Heat-bath dynamics of sequences of 4 letters with forbidden neighbours

Each site of an infinite chain holds one of a, b, c, d. There may be no string bb, ca, cc, cd, da, db or dd. All allowed configurations have equal weight. At rate 1 each site is redrawn given all the others. Bound the generator's gap Δ in equilibrium.

All bounds are rounded outwards (lower ones down, upper ones up). The percentage width comes from the printed bounds, as does the percentage after “at least”, which is rounded down.

Minus the generator is H = Σhᵢ, with projectors hᵢ = 1 − (conditional average over site i). In each context, with a dot for that site, the odds of a:b:c:d are
1:1:0:0 in a·a a·d
1:0:1:0 in a·b b·b
1:1:0:1 in a·c
1:0:0:1 in b·c
Elsewhere its value is forced.
The moves connect all fillings of 4 or more sites, so only constants are invariant.

H² is H plus anticommutators, and only nearby ones can be negative. They obey {hᵢ,hⱼ} ≥ −c(hᵢ + hⱼ), with c the largest canonical correlation below 1 between the two sites, given the rest. The leading cases, one for each nonzero value:
context | joint weights | c²
a··a | [[1,1,0,0], [1,0,0,0], [0,1,0,0], [0,0,0,0]] | 1/2
a··b | [[1,0,1,0], [1,0,1,0], [0,0,0,0], [0,0,1,0]] | 1/6
b··a | [[1,1,0,0], [0,0,0,0], [0,1,0,0], [0,0,0,0]] | 1²/(2·1·1·2) = 1/4
b··c | [[1,1,0,1], [0,0,0,0], [0,1,0,0], [0,0,0,0]] | 1/3
So c ≤ 0.708: H² ≥ (1 − 2c)H has coefficient −0.416 and fails.

The transfer matrix on a, b, c, d is [[1,1,1,1], [1,0,1,1], [0,1,0,0], [0,0,1,0]]. From x(x³ − x² − 2x − 1) = 0 its top eigenvalue is 2.148, with left vector (1, 1.148, 1.466, 1) and right (1, 0.6823, 0.3177, 0.1479). Unrounded, these give P(aa) = 0.1943, P(ab) = 0.1325, P(ac) = 0.0617, P(ad) = 0.0287, P(ba) = 0.2230, P(bc) = 0.0708, P(bd) = 0.0330, P(cb) = 0.1943, P(dc) = 0.0617.

Upper bounds. A test function Σₓe^(ikx)uₓ gives Δ ≤ f/S, its Dirichlet form over its variance, per site. Below, [w] is 1 where the string w occurs and 0 elsewhere. For u = [b] − [c] at k = π, f sums probability × rate × |change|² over one direction of each move that contributes: a(b→a)a 0.0904 × 1/2 × 1; a(b→a)c 0.0287 × 1/3 × 1; a(b→a)d 0.0134 × 1/2 × 1; a(c→a) 0.0617 × 1/2 × 1; a(d→b) 0.0287 × 1/3 × 1; b(c→a) 0.0708 × 1/2 × 1. S is the Fourier sum of the covariances at all distances, and both come from unrounded values. The best few distinct bounds from each length of string, with k the best multiple of π/2 or π/3 for each u:
u | mean | covariance at distance 0, 1, … | k | S | f | Δ ≤
[b] | 0.327 | 0.220, −0.107, 0.0349 | π | 0.51867 | 0.071061 | 0.138
[a] − [b] | 0.0904 | 0.736, −0.169, 0.0871 | π | 1.32 | 0.348 | 0.264
[b] − [c] | 0.133 | 0.503, −0.283, 0.100 | π | 1.32 | 0.137 | 0.104
[c] − [d] | 0.133 | 0.238, −0.0793, 0.00493 | π | 0.3861 | 0.1019 | 0.264
[ba] | 0.223 | 0.173, −0.0497, −0.00139 | π | 0.287 | 0.0971 | 0.339
[cb] | 0.194 | 0.157, −0.0377, 0.00437 | π | 0.234 | 0.0663 | 0.284
Optimizing u on 2, 3, 4, 5 sites (5, 10, 22, 47 parameters, 0.05 s) gives Δ ≤ 0.0863, 0.07828, 0.07759, 0.07752 at k = π.

Lower bounds. Let εₘ be the least nonzero level of m consecutive terms with the worst fixed boundary. Terms more than 1 apart commute, so their products are ≥ 0, and ‖h‖ ≤ 1. Squaring the block and adding its translates, as Knabe did, then gives Δ ≥ (mεₘ − 1)/(m − 1), which no length below makes positive. Gosset and Mozgunov's weights j(m + 1 − j) on the terms give (ε₇ − 1/12) at m = 7. A semidefinite program also finds a γ for which H² − γH splits into positive m-term pieces and positive distant products, so Δ ≥ γ.
m | largest matrix | εₘ ≥ | that boundary | Gosset–Mozgunov | unknowns in the program | γ | seconds
2 | 6 | 0.2928 | a…a | none | 8 | fails (≈ −0.24) | 0.02
3 | 13 | 0.1339 | b…a | none | 54 | 0.0435 | 0.09
4 | 28 | 0.0919 | b…a | none | 299 | 0.0732 | 0.2
5 | 60 | 0.0902 | b…c | none | 1485 | 0.07689 | 2
6 | 129 | 0.0856 | b…a | none | 7082 | 0.07741 | 51
7 | 277 | 0.0837 | b…c | 0.000366 | – | not run | 0.1

So 0.07741 ≤ Δ ≤ 0.07752, a width of 0.14% of the upper bound. The level ε₇ exceeds Δ by at least 7.9%.